Ising model on the hcp lattice, with J₁, J₁′ and Y

The infinite hcp lattice consists of the integer points (x, y, z) with x − y ≡ 0 mod 3 for even z and x − y ≡ 1 mod 3 for odd z, with metric R² = x² + xy + y² + 2z². Each site has a spin σ = ±1, and H = Σ J σᵢσⱼ + Σ Y σᵢσⱼσₖσₗ, counting each pair once, with couplings labelled by symmetry class. Y acts on every image of the tetrahedron (0,0,0), (1,1,0), (1,0,1), (0,2,1) (6 per site).

class | R² | example | pairs per site
1 | 3 | (0,0,0) to (1,1,0), Δz = 0 | 3
1′ | 3 | (0,0,0) to (1,0,1), Δz = ±1 | 3

Bound the ground-state energy per site, E₀, for (J₁, J₁′, Y) = (3, 1, 1), (−4, −3, 2), (−20, 15, 9), (3, −1, −1) and (3, 1, −1).

With spatial averages C = ⟨σᵢσⱼ⟩ and U = ⟨σᵢσⱼσₖσₗ⟩, the energy per site is E = 3J₁C₁ + 3J₁′C₁′ + 6YU. An inequality that holds in every state of a small cluster can be averaged over all the cluster's symmetry images. That makes it a linear constraint on these moments in any configuration, periodic or not. Below, a, b, c, … are the values on a cluster's sites, in order, and brackets give the classes of their pairs. Each step adds a constraint that the last optimum violates, and minimizes E again. The steps were picked from a wider search, with the final certificate known.

For (3, 1, 1), E = 9C₁ + 3C₁′ + 6U. Term by term, E ≥ −18 at the moments (C₁, C₁′, U) = (−1, −1, −1).
On the equilateral triangle a (0,0,0), b (1,1,0), c (−1,2,0) [all pairs in class 1], ⟨(a+b+c)²⟩ = 3 + 6C₁ ≥ 1, as the sum is odd, so L₁ = 1 + 3C₁ ≥ 0. It was −2 at the last optimum; now linear programming gives E ≥ −12 at (−1/3, −1, −1).
On the equilateral triangle a (0,0,0), b (1,1,0), c (1,0,1) [ab in class 1; ac, bc in 1′], (a+b+c)² ≥ 1 gives L₂ = 1 + C₁ + 2C₁′ ≥ 0. It was −4/3; now E ≥ −10 at (−1/3, −1/3, −1).
On the tetrahedron a (0,0,0), b (1,1,0), c (1,0,1), d (0,2,1), add these lines, whose means follow the arrows:
  ab + cd → 2C₁
  abcd → U
Over 2⁴ states the least sum is −1, so L₃ = 1 + 2C₁ + U ≥ 0. It was −2/3; now E ≥ −15/2 at (0, −1/2, −1).
On the sites of L₃, add:
  ac + bd → 2C₁′
  abcd → U
Over 2⁴ states the least sum is −1, so L₄ = 1 + 2C₁′ + U ≥ 0. It was −1; now E ≥ −6 at (−1/3, −1/3, −1/3).
The certificate is E + 6 = (9/2)L₃ + (3/2)L₄, in which no term is negative. From above, a search of periodic cells suggests σ = −1 only where x + y ≡ 0 mod 2 (4-site cell, B19 order). Per cell 8 of 12 and 8 of 12 pairs are antiparallel, which matches the optimum, so E₀ = −6.
Relative to the ordering energy (a uniformly random configuration’s energy minus this one’s), 6, the gap went 200%, 100%, 67%, 25%, 0, and dropping one constraint reopens it to 50% (L₃) or 25% (L₄). For general couplings the multipliers are J₁ + J₁′ − 4Y on L₁, (12Y − 3J₁′)/2 on L₃ and 3J₁′/2 on L₄. Varying J₁′ alone, the proof holds for 1 ≤ J₁′ ≤ 4.

For (−4, −3, 2), E = −12C₁ − 9C₁′ + 12U. With L₁ to L₄, E ≥ −33 at (1, 1, −1).
On the sites of L₃, add:
  −(ab + cd) → −2C₁
  abcd → U
Over 2⁴ states the least sum is −1, so L₅ = 1 − 2C₁ + U ≥ 0. It was −2; now E ≥ −21 at (0, 1, −1).
On the sites of L₃, add:
  −(ac + bd) → −2C₁′
  abcd → U
Over 2⁴ states the least sum is −1, so L₆ = 1 − 2C₁′ + U ≥ 0. It was −2; now E ≥ −12 at (0, 0, −1).
On a (0,0,0), b (1,1,0), c (−1,2,0), d (1,0,1), e (0,2,1), add:
  ac → C₁
  abde + bcde → 2U
Over 2⁵ states the least sum is −1, so L₇ = 1 + C₁ + 2U ≥ 0. It was −1; now E ≥ −57/5 at (1/5, 1/5, −3/5).
On the regular octahedron a (0,0,0), b (1,1,0), c (−1,2,0), d (1,0,1), e (−1,1,1), f (0,2,1), add:
  abde + abdf + acde + acef + bcdf + bcef → 6U
Over 2⁶ states the least sum is −2, so L₈ = 1 + 3U ≥ 0. It was −4/5; now E ≥ −11 at (1/3, 1/3, −1/3).
The certificate is E + 11 = 6L₅ + (9/2)L₆ + (1/2)L₈. Take σ = +1 only where 2x + 3z ≡ 0 mod 6 (6-site cell). Per cell 6 of 18 and 6 of 18 pairs are antiparallel, which matches the optimum, so E₀ = −11.
Relative to the ordering energy, 11, the gap went 200%, 91%, 9.1%, 3.6%, 0, and dropping one constraint reopens it to 73% (L₅), 55% (L₆) or 3.6% (L₈). As C₁′ = 1/3 − (1/2)L₆ + (1/6)L₈, any configuration within ε of E₀ has 1/3 − (1/9)ε ≤ C₁′ ≤ 1/3 + (1/3)ε.

For (−20, 15, 9), E = −60C₁ + 45C₁′ + 54U. With L₁ to L₈, E ≥ −53 at (1/3, −1/3, −1/3).
The certificate is E + 53 = (45/2)L₄ + 30L₅ + (1/2)L₈. Take σ = −1 only where 2x + 3z ≡ 0, 2 mod 6 (6-site cell). Per cell 6 of 18 and 12 of 18 pairs are antiparallel, which matches the optimum, so E₀ = −53.
Relative to the ordering energy, 53, dropping one constraint reopens the gap to 28% (L₄), 75% (L₅) or 0.75% (L₈). The simpler choice of σ = −1 only where z ≡ 1 mod 2 (2-site cell) has moments (1, −1, 1), so the certificate's nonzero term is L₈ = 4, and it lies (1/2)·4 = 2 above the lower bound.

For (3, −1, −1), E = 9C₁ − 3C₁′ − 6U. With L₁ to L₈, E ≥ −12 at (−1/3, 1, 1).
On the sites of L₂, (a+b−c)² ≥ 1 gives L₉ = 1 + C₁ − 2C₁′ ≥ 0. It was −4/3; now E ≥ −10 at (−1/3, 1/3, 1).
On the sites of L₇, add:
  ac → C₁
  −(abde + bcde) → −2U
Over 2⁵ states the least sum is −1, so L₁₀ = 1 + C₁ − 2U ≥ 0. It was −4/3; now E ≥ −6 at (−1/3, 1/3, 1/3).
The certificate is E + 6 = (3/2)L₁ + (3/2)L₉ + 3L₁₀. Take σ = −1 only where y ≡ 0, 1 mod 4 (8-site cell). Per cell 16 of 24 and 8 of 24 pairs are antiparallel, which matches the optimum, so E₀ = −6.
Relative to the ordering energy, 6, the gap went 100%, 67%, 0, and dropping one constraint reopens it to 20% (L₁), 17% (L₉) or 67% (L₁₀). For general couplings the multipliers are (2J₁ + J₁′ + 2Y)/2 on L₁, −3J₁′/2 on L₉ and −3Y on L₁₀. Varying J₁′ alone, the proof holds for −4 ≤ J₁′ ≤ 0. Below −4 the structure is beaten by σ = +1 everywhere, with moments (1, 1, 1). Above 0 it is beaten by σ = −1 only where y + 2z ≡ 0, 1 mod 4 (8-site cell), with moments (−1/3, −1/3, 1/3).

For (3, 1, −1), E = 9C₁ + 3C₁′ − 6U. With L₁ to L₁₀, E ≥ −6 at (−1/3, −1/3, 1/3).
The certificate is E + 6 = (3/2)L₁ + (3/2)L₂ + 3L₁₀. Take σ = −1 only where y + 2z ≡ 0, 1 mod 4 (8-site cell). Per cell 16 of 24 and 16 of 24 pairs are antiparallel, which matches the optimum, so E₀ = −6.
Relative to the ordering energy, 6, dropping one constraint reopens the gap to 20% (L₁), 17% (L₂) or 67% (L₁₀). As U = 1/3 + (1/6)L₁ − (1/2)L₁₀, any configuration within ε of E₀ has 1/3 − (1/6)ε ≤ U ≤ 1/3 + (1/9)ε.

The searches whose results were kept took 1 s.